The monomer–dimer gas on the stacked Lieb lattice

The infinite stacked Lieb lattice has sites A, B and C in each cell (r₁,r₂,r₃). The bonds are A–A(0,0,1), A–B, A–B(−1,0,0), A–C, A–C(0,−1,0), B–B(0,0,1), C–C(0,0,1) and their translates, where a bare letter means cell 0. Dimers cover bonds, no two sharing a site, with activity z = 1. Bound the pressure p = lim (ln Z)/N per site.

Bounds are rounded outwards (lower ones down, upper ones up). Gaps and percentages come from the printed numbers.

By Heilmann–Lieb the matching polynomial's roots are real, with squares x ≤ 4(6 − 1) = 20. So p is the mean of g(x) = ½ ln(1 + x), whose derivatives alternate in sign. By Godsil, ⟨xᵏ⟩ counts closed walks of length 2k on the tree of self-avoiding paths.

From A, the paths of 1, 2, … steps number 6, 22, 78, 286, 1046, and the closed walks of 2, 4, … steps 6, 6² + 2×5 + 4×3 = 58, 6³ + 2×6×22 + 2×5² + 4×3² + 78 = 644, then 7666 and 95244.
From B or C, the paths of 1, 2, … steps number 4, 16, 64, 228, 828, and the closed walks of 2, 4, … steps 4, 4² + 2×5 + 2×3 = 32, 4³ + 2×4×16 + 2×5² + 2×3² + 64 = 324, then 3676 and 44460.
With four rings of 4 bonds per cell, the mean first departs from that on the tree of all non-reversing paths at k = 4: 15050/3 − 8×4/3 = 5006.

For k = 0, 1, …, the moments mₖ = ⟨xᵏ⟩ begin 1, 14/3, 122/3, 1292/3, 5006, 61388, 2337812/3, 10134600. The means of (20 − x)xᵏ begin 46/3, 158/3, 1148/3, 10822/3, 38732, 1345468/3.

A Gauss, Radau or Lobatto rule replaces the spectrum by a few weighted nodes with the same moments up to order K, fixing none, one or both ends of x's range as nodes. The others are the roots of a polynomial that is orthogonal under the weight which vanishes at those ends. The rule integrates a Hermite interpolant of g, whose remainder has one sign, so rules with a node at 0 give lower bounds and the others upper bounds.
K = 1: Lobatto gives (23/30) g(0) + (7/30) g(20), so p ≥ 0.355.
   Gauss gives g(14/3), so p ≤ 0.868.
K = 2: Radau gives (85/183) g(0) + (98/183) g(61/7), so p ≥ 0.608.
   Radau gives 0.92563 g(79/23) + (85/1143) g(20) ≈ 0.6894 + 0.1132, so p ≤ 0.803.
K = 3: Lobatto gives 0.40424 g(0) + 0.56922 g(574/79) + 0.026541 g(20) ≈ 0 + 0.601 + 0.040, so p ≥ 0.641.
   Gauss, from the roots of 85x² − 1084x + 1602, gives 0.6830 g(1.706) + 0.31695 g(11.047) ≈ 0.3400 + 0.3944, so p ≤ 0.735.
K = 4: Radau, from the roots of 801x² − 13157x + 40733, gives 0.2923 g(0) + 0.4944 g(4.139) + 0.213276 g(12.2870) ≈ 0 + 0.4046 + 0.2758, so p ≥ 0.680.
   Radau, from the roots of 6961x² − 79107x + 97993, gives 0.62977 g(1.415) + 0.36107 g(9.949) + 0.0091580 g(20) ≈ 0.278 + 0.432 + 0.014, so p ≤ 0.724.
K = 5: Lobatto, from the roots of 97993x² − 1483828x + 4069331, gives 0.2672 g(0) + 0.4806 g(3.597) + 0.24905 g(11.545) + 0.003128 g(20) ≈ 0 + 0.3666 + 0.3150 + 0.0048, so p ≥ 0.686.
   Gauss, from the roots of 35723x³ − 722106x² + 3542467x − 2550574, gives 0.49375 g(0.8665) + 0.35159 g(6.330) + 0.15466 g(13.02) ≈ 0.1541 + 0.3502 + 0.2042, so p ≤ 0.709.

Gaps are relative to the last row's midpoint, p ≈ 0.699, and some odd K are skipped.
K | p ≥ | p ≤ | gap/p
6 | 0.694 | 0.706 | 1.7%
7 | 0.6958 | 0.7020 | 0.89%
8 | 0.6980 | 0.7013 | 0.47%
10 | 0.69898 | 0.69994 | 0.14%
12 | 0.69927 | 0.69957 | 0.043%
13 | 0.69930 | 0.69947 | 0.024%
These rules and 13 exact moments took 2 s. The Mayer series begins 7/3 − 61/6 + 646/9 − 2503/4 ≈ −561.8, with growing terms. At K = 8, knowing only x ≤ 40 gives p ≤ 0.7016, and having no ceiling p ≤ 0.7020, which multiply the gap by 1.1 and 1.2.

The covered share of the sites is ρ = ⟨zx/(1 + zx)⟩. Its derivatives in x alternate too, and the rules without the top node are Padé approximants. These are the first few.
ρ ≤ 14z/(3 + 14z) ≤ 0.8236
ρ ≥ 98z/(21 + 183z) ≥ 0.4803
ρ ≤ (1190z + 4806z²)/(255 + 3252z + 4806z²) ≤ 0.7213
ρ ≥ (11214z + 86476z²)/(2403 + 39471z + 122199z²) ≥ 0.5954
ρ ≤ (500122z + 5751278z² + 7651722z³)/(107169 + 2166318z + 10627401z² + 7651722z³) ≤ 0.6765
K = 13 gives 0.6475 ≤ ρ ≤ 0.6488. The Bethe approximation, which ignores rings, gives p ≈ 0.69861, and that lies 0.099% of p below the lower bound.